Random isotopes in a harmonic chain with third neighbours: the zero-point energy

Atoms of mass 1 on the infinite chain with third neighbours (short bonds join i to i + 1, and long bonds i to i + 3) have one displacement x each. A site has 2 short bonds and 2 long bonds. A bond costs ½K(x_i − x_j)², with K = 2 (short) and 1 (long), and each site has a tether 2x². Independently, with probability 1/2, each atom has its mass multiplied by 1/2.
Bound the quantum ground-state energy per atom, e, with ħ = 1.

Bounds and ranges, including those in percent, are rounded outwards (lower ends down, upper ends up). Gaps and other percentages come from the printed bounds.

Let ξ = 1 or 2 be the factor on an atom's inverse mass, so that ξ_k = ⟨ξᵏ⟩ = 3/2, 5/2, 9/2, 17/2, 33/2. With D the force-constant matrix in mass-weighted coordinates, e = ½ tr √D per atom. This is 1.559438 to 1.559439 if every ξ = 1, and 2.205378 to 2.205379 if every ξ = 2. It is jointly concave in the ξ's and, as a trace norm, jointly convex in their square roots. By Jensen's inequality, the uniform crystal with ξ = 3/2 gives e ≤ 1.9100, and that with ξ = 1.457 ≤ ⟨√ξ⟩² gives e ≥ 1.8823. The latter is also the energy of two pure domains, up to rounding.

At most μ₀ = 1 mode per atom can have ω > 0. The moments μ_k = tr Dᵏ per atom are sums over closed walks on the atoms. Staying has the weight 10/m, and stepping along a bond −K/m. Using one atom j times brings a factor ξ_j:
μ₁ = 10ξ₁ = 15
μ₂ = 100ξ₂ + 10ξ₁² = 545/2
μ₃ = 1000ξ₃ + 300ξ₁ξ₂ = 5625
μ₄ = 10000ξ₄ + 4000ξ₁ξ₃ + 2034ξ₂² + 132ξ₁²ξ₂ + 96ξ₁⁴ = 125941
μ₅ = 100000ξ₅ + 50000ξ₁ξ₄ + 51700ξ₂ξ₃ + 3300ξ₁²ξ₃ + 3300ξ₁ξ₂² + 4800ξ₁³ξ₂ = 2973975

Now 2e sums ω over the modes, and μ_k sums ω²ᵏ. By Hölder's inequality, e ≤ ½√(μ₀μ₁) ≤ 1.9365 and e ≥ ½√(μ₁³/μ₂) ≥ 1.7596. Polynomials that are nonnegative for ω ≥ 0 and have no odd power beyond ω, summed over the modes, do better:
(ω − 3)²(ω − 5)²(ω² + 16ω + 79) = ω⁶ − 83ω⁴ + 3811ω² − 15360ω + 17775 ≥ 0, so 30720e ≤ 17775μ₀ + 3811μ₁ − 83μ₂ + μ₃, or e ≤ 1.8864.
ω(ω − 3)²(ω − 5)²(79ω³ + 1264ω² + 7201ω + 15360) = 79ω⁸ − 5597ω⁶ + 145549ω⁴ − 2066175ω² + 3456000ω ≥ 0, so 6912000e ≥ 2066175μ₁ − 145549μ₂ + 5597μ₃ − 79μ₄, or e ≥ 1.8611.

Such polynomials with n double roots need the moments up to μ_2n, and the best roots are Gauss nodes. The moments are exact, from an expansion in the fluctuations of ξ with the listed number of terms.
n | μ_2n/μ_(2n−1) | terms | e ≥ | e ≤ | gap/upper bound | seconds from n − 1 to n
2 | 22.4 | 362 | 1.8658 | 1.8861 | 1.1% | 0.003
3 | 24.5 | 1830 | 1.8797 | 1.8833 | 0.19% | 0.006
4 | 25.7 | 8228 | 1.88224 | 1.88286 | 0.033% | 0.02
5 | 26.6 | 33136 | 1.882724 | 1.882822 | 0.0052% | 0.07
6 | 27.2 | 130284 | 1.882798 | 1.882817 | 0.0010% | 0.3
7 | 27.6 | 482594 | 1.882811 | 1.882816 | 0.00027% | 1
In all, 1.882811 ≤ e ≤ 1.882816.

The random mixture lies 0.021% to 0.022% above two pure domains, so zero-point motion strictly favours demixing. At other probabilities, with n = 7:
probability | μ₁ | μ₂ | e ≥ | e ≤ | excess over domains
0.1 | 11 | 142.1 | 1.624174 | 1.624178 | 0.008% to 0.009%
0.25 | 12.5 | 190.625 | 1.721223 | 1.721228 | 0.017% to 0.018%
0.75 | 17.5 | 355.625 | 2.044198 | 2.044201 | 0.014% to 0.016%
0.9 | 19 | 406.1 | 2.140931 | 2.140933 | 0.006% to 0.007%